Density-matrix bounds for thiazyl fluoride (FSN) as the orbital space grows

The model geometry is Cs, with these bond lengths in Å: N–S 1.45; S–F 1.67. Angle: F–S–N 116°. H(M) is the Coulomb Hamiltonian of 6 electrons in the 3 highest filled orbitals of restricted Hartree–Fock/cc-pVDZ and the first M − 3 of their MP2 natural virtual orbitals, with 13 inner orbitals (11 a′, 2 a″) kept full. This finite model is defined by its integrals in double precision, and its lower bounds say nothing about the continuum.

Orbitals (Cs labels; main atomic weights; outer means beyond the valence shells):
1 (a′): mixed; N 2p 44%, S 3p 24%
2 (a″): mixed π; S 3p 51%, N 2p 32%
3 (a′): mixed; N 2p 63%, F 2p 18%
4 (a″): π*(N–S); N 2p 63%, S 3p 34%
5 (a′): mixed; S 3p 49%, N 2p 20%, non-valence 14%
6 (a′): σ*(N–S); S 3p 36%, N 2p 22%, non-valence 19%
7 (a′), 8 (a″): outer S d
9 (a′): outer
10 (a″): outer S d
11 (a′), 12 (a′), 13 (a′), 14 (a″): outer

E(M) is its lowest singlet eigenvalue, in millihartree (mEh) from the Hartree–Fock determinant Φ, at −551.3204 hartree. How tight are the lower bounds at M = 4, 5, 6, 7, 10, 11 and 14, and does a bound for one space hold in the next?

Energy bounds are rounded outwards (lower ones down, upper ones up), and the tabulated MP2, CCSD and CCSD(T) energies towards E. The gaps and percentages that follow come from the printed numbers, and are rounded up where marked ≤.

⟨H⟩ is linear in the one- and two-electron density matrices (the moments), so its minimum under conditions that every state obeys is a lower bound, here certified in interval arithmetic. The minimizing moments are called the optimum. With annihilators a, occupations n = a†a and their total N, ⟨B†B⟩ ≥ 0 for any linear combination B of monomials aa (D), a†a† (Q) or a†a (G). For aaa (T1) or a†aa (T2), the three-electron terms cancel in ⟨B†B + BB†⟩ ≥ 0. The moments are spin-invariant, and obey the sum rules ⟨X(N − 6)⟩ = ⟨XS_z⟩ = 0 for X = 1 or a†a.

The MP2 occupations of orbitals 4 to 14 are 0.045, 0.036, 0.018, 0.0035, 0.0034, 0.0029, 0.0029, 0.0027, 0.0025, 0.0016, 0.0016. Full CI gives the trial states Ψ, which are numerically exact.
M | determinants | totally symmetric singlet functions | distinct moments | E ≤
4 | C(4,3)² = 16 | 6 | 50 | −22.4415
5 | C(5,3)² = 100 | 28 | 106 | −59.826
6 | C(6,3)² = 400 | 95 | 204 | −81.563
7 | C(7,3)² = 1,225 | 260 | 365 | −85.025
10 | C(10,3)² = 14,400 | 2,510 | 1,358 | −97.975
11 | C(11,3)² = 27,225 | 4,595 | 1,969 | −103.49
14 | C(14,3)² = 132,496 | 20,840 | 5,041 | −117.08

Lower bounds, each with its gap over the correlation energy −E(M) and its seconds (– was not run):
M | DQ | DQG | DQG+T1 | DQG+T1+T2
4 | −22.4416 (≤ 0.00045%, 0.01) | −22.4416 (≤ 0.00045%, 0.02) | −22.4416 (≤ 0.00045%, 0.02) | −22.4416 (≤ 0.00045%, 0.04)
5 | −223.7 (274%, 0.01) | −62.06 (3.7%, 0.03) | −61.185 (2.3%, 0.04) | −60.138 (0.52%, 0.1)
6 | −487 (497%, 0.02) | −85.06 (4.3%, 0.05) | −83.70 (2.6%, 0.09) | −81.930 (0.45%, 0.4)
7 | −508 (497%, 0.08) | −89.97 (5.8%, 0.1) | −88.04 (3.5%, 0.3) | −85.337 (0.37%, 1.9)
10 | −563 (475%, 1.2) | −106.23 (8.4%, 2.0) | −104.48 (6.6%, 4.6) | −98.392 (0.43%, 39)
11 | −590 (470%, 2.4) | −112.43 (8.6%, 3.2) | −110.78 (7.0%, 7.5) | –
14 | −683 (483%, 26) | −126.99 (8.5%, 34) | – | –
At M = 4 there are only two holes, for which Q is exact.

At M = 5 (moments are uncertified), the DQG optimum violates T1, for example on orbitals 1 [mixed], 2 [mixed π], 3 [mixed], 4 [π*(N–S)] and 5 [mixed]. Take B₁ = a₅↓a₅↑a₁↑, B₂ = a₅↑a₄↑a₂↓ and B₃ = a₅↓a₅↑a₃↑ (braces are anticommutators).
rounded mean of | Ψ | DQG
{B₁†, B₁} = n₁↑n₅↑n₅↓ + (1−n₁↑)(1−n₅↑)(1−n₅↓) = 1 − n₁↑ − n₅↑ − n₅↓ + n₁↑n₅↑ + n₁↑n₅↓ + n₅↑n₅↓ | 0.0104 | 0.0117
{B₂†, B₂} = n₂↓n₄↑n₅↑ + (1−n₂↓)(1−n₄↑)(1−n₅↑) | 0.0098 | 0.0093
{B₃†, B₃} = n₃↑n₅↑n₅↓ + (1−n₃↑)(1−n₅↑)(1−n₅↓) | 0.0043 | 0.0037
{B₁†, B₂} = −[n₅↑ + (1−n₅↑)]a†₁↑a†₅↓a₄↑a₂↓ = −a†₁↑a†₅↓a₄↑a₂↓ | −0.0008 | −0.0009
{B₁†, B₃} = [n₅↑n₅↓ − (1−n₅↑)(1−n₅↓)]a†₁↑a₃↑ = −(1 − n₅↑ − n₅↓)a†₁↑a₃↑ | 0.0046 | 0.0061
{B₂†, B₃} = −[n₅↑ + (1−n₅↑)]a†₂↓a†₄↑a₅↓a₃↑ = −a†₂↓a†₄↑a₅↓a₃↑ | 0.0027 | 0.0037
For B = B₁ + B₂ − 2B₃, the last column gives ⟨B†B + BB†⟩ = 0.0117 + 0.0093 + 4×0.0037 − 2×0.0009 − 4×0.0061 − 4×0.0037 = −0.0052, against 0.0066 in Ψ. Alone, this 3×3 block gains next to nothing.

At M = 5, the DQG optimum violates T2, for example on orbitals 1 [mixed], 2 [mixed π], 3 [mixed], 4 [π*(N–S)] and 5 [mixed]. Take B₁ = a†₄↓a₅↑a₁↑, B₂ = a†₃↓a₃↑a₂↑ and B₃ = a†₄↓a₅↑a₃↑, with {B₁†, B₂} = 0.
rounded mean of | Ψ | DQG
{B₁†, B₁} = n₁↑(1−n₄↓)n₅↑ + (1−n₁↑)n₄↓(1−n₅↑) = n₄↓ − n₁↑n₄↓ + n₁↑n₅↑ − n₄↓n₅↑ | 0.0130 | 0.0126
{B₂†, B₂} = n₂↑n₃↑(1−n₃↓) + (1−n₂↑)(1−n₃↑)n₃↓ | 0.0075 | 0.0076
{B₃†, B₃} = n₃↑(1−n₄↓)n₅↑ + (1−n₃↑)n₄↓(1−n₅↑) | 0.0051 | 0.0035
{B₁†, B₃} = [(1−n₄↓)n₅↑ − n₄↓(1−n₅↑)]a†₁↑a₃↑ = −(n₄↓ − n₅↑)a†₁↑a₃↑ | 0.0060 | 0.0067
{B₂†, B₃} = −[n₃↑ + (1−n₃↑)]a†₂↑a†₄↓a₅↑a₃↓ = −a†₂↑a†₄↓a₅↑a₃↓ | 0.0027 | 0.0037
For B = B₁ + B₂ − 2B₃, the last column gives ⟨B†B + BB†⟩ = 0.0126 + 0.0076 + 4×0.0035 − 4×0.0067 − 4×0.0037 = −0.0074, against 0.0061 in Ψ. Alone, this 3×3 block gives E ≥ −62.04, closing 0.9% of the gap.

At M = 6, the DQG optimum violates T1, for example on orbitals 2 [mixed π], 4 [π*(N–S)] and 5 [mixed]. Take B₁ = a₅↑a₄↑a₂↓ and B₂ = a₅↓a₄↑a₂↑.
rounded mean of | Ψ | DQG
{B₁†, B₁} = n₂↓n₄↑n₅↑ + (1−n₂↓)(1−n₄↑)(1−n₅↑) = 1 − n₂↓ − n₄↑ − n₅↑ + n₂↓n₄↑ + n₂↓n₅↑ + n₄↑n₅↑ | 0.0119 | 0.0085
{B₂†, B₂} = n₂↑n₄↑n₅↓ + (1−n₂↑)(1−n₄↑)(1−n₅↓) | 0.0011 | 0.0007
{B₁†, B₂} = [n₄↑ + (1−n₄↑)]a†₂↓a†₅↑a₅↓a₂↑ = a†₂↓a†₅↑a₅↓a₂↑ | 0.0022 | 0.0042
In the last column the cross term's size exceeds the Cauchy–Schwarz limit √(0.0085×0.0007) = 0.0024. For B = B₁ − 2B₂, ⟨B†B + BB†⟩ = 0.0085 + 4×0.0007 − 4×0.0042 = −0.0055, against 0.0075 in Ψ. Alone, this 2×2 block gives E ≥ −85.03, closing 0.9% of the gap.

At M = 6, the DQG optimum violates T2, for example on orbitals 2 [mixed π], 4 [π*(N–S)] and 5 [mixed]. Take B₁ = a†₅↓a₅↑a₄↑ and B₂ = a†₂↓a₄↑a₂↑.
rounded mean of | Ψ | DQG
{B₁†, B₁} = n₄↑n₅↑(1−n₅↓) + (1−n₄↑)(1−n₅↑)n₅↓ = n₅↓ + n₄↑n₅↑ − n₄↑n₅↓ − n₅↑n₅↓ | 0.0094 | 0.0066
{B₂†, B₂} = n₂↑(1−n₂↓)n₄↑ + (1−n₂↑)n₂↓(1−n₄↑) | 0.0009 | 0.0006
{B₁†, B₂} = −[n₄↑ + (1−n₄↑)]a†₂↓a†₅↑a₅↓a₂↑ = −a†₂↓a†₅↑a₅↓a₂↑ | −0.0022 | −0.0042
In the last column the cross term's size exceeds the Cauchy–Schwarz limit √(0.0066×0.0006) = 0.0020. For B = B₁ + 2B₂, ⟨B†B + BB†⟩ = 0.0066 + 4×0.0006 − 4×0.0042 = −0.0078, against 0.0042 in Ψ. Alone, this 2×2 block gives E ≥ −85.01, closing 1.4% of the gap.

The best bounds enclose the fall in E at each step. The last two columns name the first trial state that lies below the smaller space's lower bound.
step | at least | at most | undercuts DQG | undercuts DQ
4 → 5 | −22.4416 − (−59.826) = 37.3844 | −22.4415 − (−60.138) = 37.6965 | M = 5 | M = 5
5 → 6 | −60.138 − (−81.563) = 21.425 | −59.826 − (−81.930) = 22.104 | M = 6 | none here
6 → 7 | −81.930 − (−85.025) = 3.095 | −81.563 − (−85.337) = 3.774 | M = 10 | none here
7 → 10 | −85.337 − (−97.975) = 12.638 | −85.025 − (−98.392) = 13.367 | M = 10 | none here
10 → 11 | −98.392 − (−103.49) = 5.098 | −97.975 − (−110.78) = 12.805 | M = 14 | none here
11 → 14 | −110.78 − (−117.08) = 6.3 | −103.49 − (−126.99) = 23.5 | M = 14 | none here
So a bound does not carry over: the best one for M = 4, 5, 6, 7, 10 or 11 is provably false in the next space.

Floating-point approximations, and the side of E(M) on which the bounds put them:
M | MP2 | CCSD | CCSD(T)
4 | −12.8 above | −22.4415 undecided | −22.4415 undecided
5 | −45.9 above | −58.65 above | −59.29 above
6 | −74.0 above | −79.99 above | −80.82 above
7 | −76.4 above | −83.25 above | −84.30 above
10 | −88.1 above | −95.6 above | −97.29 above
11 | −93.1 above | −101.0 above | −102.79 above
14 | −104.1 above | −112.7 above | −116.54 above
With all 30 virtual orbitals, MP2 gives −122.1.